Freezing one spin at a time: a lower bound for a 16-site piece of the square lattice in the Hubbard model

The sites, with one orbital each, lie on a square grid:

 1   2   3
 4   5   6   7   8
 9  10      11  12
    13  14
    15  16

The 20 nearest-neighbour bonds are 1–2–3, 4–5–6–7–8, 9–10, 11–12, 13–14, 15–16, 1–4, 2–5, 3–6, 4–9, 5–10, 7–11, 8–12, 10–13, 13–15 and 14–16. The Hamiltonian is H = −t Σ hᵢⱼ + Σ εᵢnᵢ + U Σ nᵢ↑nᵢ↓, where hᵢⱼ = Σσ (c†ᵢσ cⱼσ + h.c.) hops along a bond. Here t = 1 and U = 1, so energies are in units of t. The site energy εᵢ is 2 on sites 2 and 4, and 0 elsewhere.

We bound E₀, the lowest energy of this finite lattice model with 10 electrons, from below using only 16×16 matrices.

Bounds are rounded outwards (lower ones down, upper ones up), unless marked “about”. Gaps and percentages come from the printed numbers.

The one-electron levels are −2.509, −2.181, −1.882, −1.235, −0.710, −0.150, 0 (four times), 0.928, 1.279, 2.125, 2.178, 2.513 and 3.644, so 10 free electrons close a shell below a gap of 0.560. Minimizing the one-body part and the interaction separately gives about −17.03. From above, the best determinant found gives −15.3124 and a matrix-product state of bond dimension 200 gives E₀ ≤ −15.4857, a correlation energy of 0.1733.

Every multiplet has a state with five electrons of each spin. Write H = H↑ + H↓, where H↑ has the up spins' one-body terms and half of the interaction. The down electrons don't move in H↑ (a Falicov–Kimball model), so its minimum is found by freezing them on five sites, raising those by 0.5, and filling the lowest five levels. H↓ has the same minimum. There are 4,368 patterns, in 1,309 symmetry classes, and all were bounded in interval arithmetic in 0.08 s. These are the lowest eight and the highest two. A bond is cut if just one of its ends holds a frozen electron.

frozen on | equivalent patterns | bonds cut | moving electrons there | energy ≥
{2, 3, 4, 8, 14} | 8 | 10 | 0.80 | −8.0508
{2, 4, 8, 11, 14} | 4 | 12 | 0.87 | −8.0398
{2, 3, 4, 8, 9} | 4 | 8 | 0.81 | −8.0364
{2, 4, 8, 9, 11} | 2 | 10 | 0.87 | −8.0303
{2, 3, 4, 8, 11} | 2 | 10 | 0.87 | −8.0294
{2, 4, 8, 12, 14} | 8 | 10 | 0.85 | −8.0262
{2, 4, 5, 8, 14} | 4 | 10 | 0.87 | −8.0235
{2, 4, 9, 12, 14} | 4 | 10 | 0.85 | −8.0197
{1, 6, 10, 12, 13} | 2 | 11 | 1.80 | −7.5257
{1, 6, 7, 10, 13} | 1 | 10 | 1.84 | −7.5128

With {2, 3, 4, 8, 14} frozen, the filled levels are −2.434, −2.091, −1.764, −1.121 and −0.641, and the next is −0.097. Before rounding, the filled levels add up to the table's first energy, so E₀ ≥ 2×(−8.0508) = −16.1016. That closes 60% of the distance from −17.03 to the upper bound and leaves 355% of the correlation energy.

Nothing yet makes the frozen and the moving electrons share one density, as the two spins do at Sᶻ = 0 in any multiplet. Adding Σ wᵢ(nᵢ↑ − nᵢ↓) to H↑ and subtracting it from H↓ leaves H unchanged, and keeps the halves mirror images. A moving electron now pays wᵢ and a frozen one −wᵢ. The table gives mean densities per spin and site for the pattern above, each rounded on its own, and tuned values of w, with w₁ = 0.

equivalent sites | frozen | moving | trial state | w
1 | 0 | 0.64 | 0.51 | 0
2, 4 | 1 | 0.13 | 0.17 | −0.16
3, 9 | 1/2 | 0.24 | 0.31 | −0.1
5 | 0 | 0.34 | 0.32 | −0.08
6, 10 | 0 | 0.48 | 0.43 | −0.02
7, 13 | 0 | 0.34 | 0.34 | −0.08
8, 11, 14, 15 | 1/2 | 0.24 | 0.25 | −0.12
12, 16 | 0 | 0.35 | 0.33 | −0.09

lowest patterns now | bonds cut | filled levels' sum ≥ | Σw over the pattern | energy ≥
{6, 8, 10, 12, 14} | 10 | −8.1442 | −0.37 | −7.7742
{1, 6, 8, 10, 14} | 12 | −8.0535 | −0.28 | −7.7735
{6, 8, 10, 12, 16} | 10 | −8.1133 | −0.34 | −7.7733
{5, 6, 8, 10, 14} | 10 | −8.1330 | −0.36 | −7.7730
{6, 7, 8, 10, 14} | 9 | −8.1321 | −0.36 | −7.7721
{5, 6, 10, 12, 14} | 10 | −8.1020 | −0.33 | −7.7720

So E₀ ≥ 2×(−7.7742) = −15.5484, and the gap shrinks by 90%, to 36% of the correlation energy. For other U and electron numbers N the same steps give:

U | N | a lowest pattern at w = 0 | bonds cut | E₀ ≥ | with tuned w | E₀ ≤ (determinant)
−4 | 10 | {1, 6, 10, 12, 16} | 12 | −28.885 | −28.410 | −26.176
0.5 | 10 | {2, 4, 8, 11, 14} | 12 | −16.534 | −16.228 | −16.165
2 | 10 | {2, 3, 4, 8, 14} | 10 | −15.414 | −14.495 | −13.637
4 | 10 | {2, 3, 4, 8, 14} | 10 | −14.490 | −13.302 | −10.995
8 | 10 | {1, 2, 3, 4, 9} | 4 | −13.726 | −12.289 | −9.024
16 | 10 | {1, 2, 3, 4, 9} | 4 | −13.366 | −11.689 | −8.667
1 | 4 | {1, 2} | 3 | −9.337 | −9.147 | −9.059
1 | 6 | {1, 2, 4} | 4 | −12.990 | −12.592 | −12.483
1 | 8 | {1, 2, 4, 8} | 6 | −15.220 | −14.649 | −14.488
1 | 12 | {2, 4, 8, 11, 14, 15} | 14 | −16.073 | −15.407 | −14.923
1 | 14 | {2, 3, 4, 8, 11, 14, 15} | 14 | −15.788 | −15.127 | −14.418
1 | 16 | {2, 4, 6, 8, 10, 11, 14, 15} | 20 | −15.221 | −14.229 | −13.537